Is there a bond in the 1sσ state of FH⁹⁺?

An electron in ℝ³ has H = −½Δ − 9/r_A − 1/r_B in atomic units, with A and B fixed R apart. In ξ = (r_A+r_B)/R and η = (r_B−r_A)/R, the level that becomes 1s in the united atom, 1sσ, has axial angular momentum m = 0, no node in ξ and no node in η. With its energy E(R), does W = E + 9/R have a well, or dip under its limit at infinite R?

Bounds are rounded outwards (lower ones down, upper ones up), with R²E rounded down and distances after "good to" up. The percentage and the limit on t come from the printed numbers, and are rounded down.

At large R, 1sσ becomes A's n = 1 parabolic state with n₁ = 0, n₂ = 0, at −81/2. There W ≈ −81/2 + 8/R (uncertified), which repels at long range through the charges 1 and 8 of the fragments.

With E = −2p²/R², 2r_Ar_B(H−E) is the sum of X = −∂(ξ²−1)∂ + p²(ξ²−1) − 10Rξ on ξ > 1 and Y = −∂(1−η²)∂ + p²(1−η²) − 8Rη on |η| < 1. X's lowest eigenvalue α and Y's lowest β grow with p and cancel at the level, so 1sσ lies above a trial energy exactly when α + β > 0 there. On Laguerre and Legendre series, X and Y are diagonal plus a sum of squares. Dropping the squares beyond a cut gives exact floors under α and β, and zeroing the coefficients beyond it gives ceilings. At R = 2.5, cuts at N Laguerre and L Legendre terms give:
N | L | W ≥ | W ≤ | above −81/2?
2 | 2 | −145.09 | −10.82 | undecided
2 | 4 | −108.15 | −24.48 | undecided
2 | 6 | −63.40 | −33.48 | undecided
2 | 8 | −40.71 | −36.71 | undecided
2 | 10 | −37.55 | −37.25 | yes
2 | 12 | −37.32 | −37.29 | yes

By the virial theorem the product RE falls as R grows, with slope −⟨−½Δ⟩. So a floor under E at R keeps W ≥ −81/2 inwards as far as (RE + 9)/(−81/2). From R = 2.5:
E(2.5) ≥ −41, so RW ≥ 2.5×(−41) + 9 = −93.5, good to 2.31.
E(2.31) ≥ −41, so RW ≥ 2.31×(−41) + 9 = −85.71, good to 2.12.
E(2.12) ≥ −41, so RW ≥ 2.12×(−41) + 9 = −77.92, good to 1.93.
E(1.93) ≥ −41.1, so RW ≥ 1.93×(−41.1) + 9 = −70.323, good to 1.74.
E(1.74) ≥ −41.1, so RW ≥ 1.74×(−41.1) + 9 = −62.514, good to 1.55.
E(1.55) ≥ −41.2, so RW ≥ 1.55×(−41.2) + 9 = −54.86, good to 1.36.
E(1.36) ≥ −41.3, so RW ≥ 1.36×(−41.3) + 9 = −47.168, good to 1.17.
E(1.17) ≥ −41.4, so RW ≥ 1.17×(−41.4) + 9 = −39.438, good to 0.98.
E(0.98) ≥ −41.6, so RW ≥ 0.98×(−41.6) + 9 = −31.768, good to 0.79.
E(0.79) ≥ −41.8, so RW ≥ 0.79×(−41.8) + 9 = −24.022, good to 0.6.
E(0.6) ≥ −42.2, so RW ≥ 0.6×(−42.2) + 9 = −16.32, good to 0.41.
E(0.41) ≥ −43, so RW ≥ 0.41×(−43) + 9 = −8.63, good to 0.22.
E(0.22) ≥ −44.9, so RW ≥ 0.22×(−44.9) + 9 = −0.878, good to 0.03.
E(0.03) ≥ −49.6, so RW ≥ 0.03×(−49.6) + 9 = 7.512, which isn't negative.
These 14 steps (0.1 s) prove W ≥ −81/2 for all R ≤ 2.5. They exclude neither a well above −81/2 nor one beyond 2.5. The 8/R alone would allow steps of 8/(81/2) ≈ 0.198; the first is 0.19, and the shortest but the last 0.19.

As the lowest level of its symmetry, 1sσ also has a concave R²E, since in lengths scaled by R it is the minimum of expectation values that are linear in R. So its chords are floors, and 6 of them (with coefficients shown rounded) do the same work:
0 to 0.1: R²E from 0 to −0.476, so W ≥ 4.24/R ≥ 42.400
0.1 to 0.2: R²E from −0.476 to −1.81, so W ≥ 0.858/R² − 4.34/R ≥ −0.250
0.2 to 0.5: R²E from −1.81 to −10.63, so W ≥ 4.07/R² − 20.4/R ≥ −25.563
0.5 to 1: R²E from −10.63 to −41.51, so W ≥ 20.25/R² − 52.76/R ≥ −34.366
1 to 1.5: R²E from −41.51 to −92.63, so W ≥ 60.73/R² − 93.24/R ≥ −35.789
1.5 to 2.5: R²E from −92.63 to −255.63, so W ≥ 151.87/R² − 154/R ≥ −39.040

At R = 2.5, E ≤ −40.900 lies at least 0.4 under −81/2, which is at least 11.1% of the repulsion 9/2.5. Multiplying both charges by t and dividing R by t multiplies E by t² and the repulsion by t³, so 1sσ would dip under its limit for t < 0.111.